First hole band in a continuum model of twisted bilayer WS₂ at 4.5°, with a 5 meV bias

Take a moiré period of 4.0 nm and a mass of 0.4 mₑ, rounded so that a wave p = (h, j), in reciprocal vectors 60° apart, costs 313|p|² = 313(h² + hj + j²) meV. Summing over g = (1, 0), (−1, 1), (0, −1), and with illustrative couplings, one valley's holes see −16 Σ cos(g·r + 145°) + 2.5 in layer 1 and −16 Σ cos(g·r − 145°) − 2.5 in layer 2. Tunnelling out of layer 2 multiplies by −13 Σ exp(iq·r), over q = (−1/3, −1/3), (2/3, −1/3), (−1/3, 2/3). Bloch vector k has p = k + G + K in layer 1 and k + G − K in layer 2, with K = (1/3, 1/3). G is any reciprocal vector. With bands E₁(k) ≤ E₂(k) ≤ …, bound the first one's width W and the gap Δ = min E₂ − max E₁, and test whether the band is topological.

Bounds not marked as approximate are rounded outwards (lower ones down, upper ones up), scaled squared distances up and margins down. Percentages and bounds on W and Δ come from the printed numbers.

The potential is at least −46.1 and the tunnelling at most 39 in norm, so H ≥ 313|p|² − 85.1. Using that on the waves beyond a cutoff, in the Schur complement, gives a lower matrix to set against Ritz's. At Γ and ±K, combine each wave with its turns by 120°, which takes (1, 0) to (−1, 1), and by 240°, weighted by 1, ωᵐ and ω²ᵐ, with ω = exp(2πi/3). H conserves this rotation index m, and the waves with |p|² ≤ 1/3 give these small matrices:

k | m | layer: diagonal entry | size of coupling | lowest level ≤ | with more waves
Γ | 0 | 1: 313/3 + 2.5 − 16 cos 145° ≈ 119.94; 2: 313/3 − 2.5 − 16 cos 145° ≈ 114.94 | 26 | 91.4 | [91.1, 91.2]
Γ | 1 | 1: 313/3 + 2.5 − 16 cos 265° ≈ 108.23; 2: 313/3 − 2.5 − 16 cos 265° ≈ 103.23 | 13 | 92.5 | [91.6, 91.7]
Γ | 2 | 1: 313/3 + 2.5 − 16 cos 25° ≈ 92.33; 2: 313/3 − 2.5 − 16 cos 25° ≈ 87.33 | 13 | 76.6 | [76.3, 76.4]
K | 0 | 1: 313/3 + 2.5 − 16 cos 145° ≈ 119.94; 2: −2.5 | 13√3 | −6.5 | [−7.5, −7.4]
K | 1 | 1: 313/3 + 2.5 − 16 cos 25° ≈ 92.33 | – | 92.4 | [90.0, 90.1]
K | 2 | 1: 313/3 + 2.5 − 16 cos 265° ≈ 108.23 | – | 108.3 | [106.3, 106.4]
−K | 0 | 1: 2.5; 2: 313/3 − 2.5 − 16 cos 145° ≈ 114.94 | 13√3 | −1.8 | [−2.8, −2.7]
−K | 1 | 2: 313/3 − 2.5 − 16 cos 25° ≈ 87.33 | – | 87.4 | [85.1, 85.2]
−K | 2 | 2: 313/3 − 2.5 − 16 cos 265° ≈ 103.23 | – | 103.3 | [101.4, 101.5]

In the whole zone |k| ≤ 1/√3, and one lower matrix serves for all levels below 93 if the omitted waves lie higher:

waves | omitted waves at least | upper − lower for E₁ and E₂ at the corners
24 | 313(√(13/3) − 1/√3)² − 85.1 ≈ 623 | up to about 0.074

The rotations and a mirror with complex conjugation leave 1/6 of the zone, a triangle with corners Γ = (0, 0), K′ = (2/3, −1/3) and K = (1/3, 1/3) (K′ is equivalent to −K). Cut it into cells, and let μ ≤ E₁ be the lower matrix's least eigenvalue. For any point c, μ − 313|k − c|² is concave in k, so its least value at the corners bounds the whole cell. With rounded entries, four triangles give E₁ ≥ −15.9:

corners | μ there | c | 313 × squared distance to c | least difference
Γ, (1/3, −1/6), (1/6, 1/6) | 76.3, 21.4, 17.1 | (0.24, 0.03) | 20.6, 9.1, 4.4 | 12.3
(1/6, 1/6), (1/3, −1/6), K | 17.1, 21.4, −7.5 | (0.33, 0.18) | 9.1, 37.3, 7.6 | −15.9
(1/3, −1/6), (1/2, 0), K | 21.4, 11.4, −7.5 | (0.33, 0.18) | 37.3, 9.7, 7.6 | −15.9
(1/3, −1/6), K′, (1/2, 0) | 21.4, −2.8, 11.4 | (0.63, −0.26) | 21.7, 1.3, 15.9 | −4.5

From above, freeze each cell's lowest state at its centre. Its energy is convex in k, so the corners prove E₁ ≤ 86.8:

corners | frozen state's energy there
Γ, (1/6, −1/12), (1/6, 1/6) | 86.8, 64.3, 23.6
(1/6, −1/12), (1/3, −1/6), (1/6, 1/6) | 54.4, 33.0, 43.4
(1/6, 1/6), (1/3, −1/6), K | 17.8, 64.2, −4.5
(1/3, −1/6), K′, K | 27.2, 14.4, 66.9

E₂ is bounded from below like E₁, after adding to the lower matrix a large multiple of the projector on the centre's lowest state, which has rank one. Conversely, E₁ ≤ −7.448 at K, E₁ ≥ 76.367 at Γ and E₂ ≤ 33.328 at about (0.503, −0.013), found by the bisection below, so Δ ≤ −43.039 and W ≥ 83.815. The slack is the distance to that, as a share of it. Now bisect the worst cell repeatedly, each half keeping its parent's bound if that is better. Here the corner values and distances aren't rounded.

triangles, at most | min E₁ ≥ | max E₁ ≤ | min E₂ ≥ | W ≤ | slack | time
4 | −15.3 | 86.8 | 26.1 | 102.1 | 22% | 55 ms
16 | −7.451 | 76.381 | 31.184 | 83.832 | 0.020% | 0.3 s
64 | −7.451 | 76.381 | 33.314 | 83.832 | 0.020% | 0.6 s

So 83.815 ≤ W ≤ 83.832 and −43.067 ≤ Δ ≤ −43.039 meV. The bands overlap in energy, so these bounds don't show that band 1 is separate, or decide its Chern number.

As the phase varies from its 145°, these are the lowest state's m and the least margin by which it lies below the next:

phase | Γ | K | −K
10° | 0, by 35 | 0, by 103 | 0, by 94
40° | 0, by 23 | 0, by 106 | 0, by 97
70° | 0, by 9.0 | 0, by 103 | 0, by 93
100° | 2, by 4.6 | 0, by 97 | 0, by 87
130° | 2, by 13 | 0, by 96 | 0, by 86
160° | 2, by 9.1 | 0, by 99 | 0, by 90

So bands 1 and 2 touch at Γ between 70 and 100°.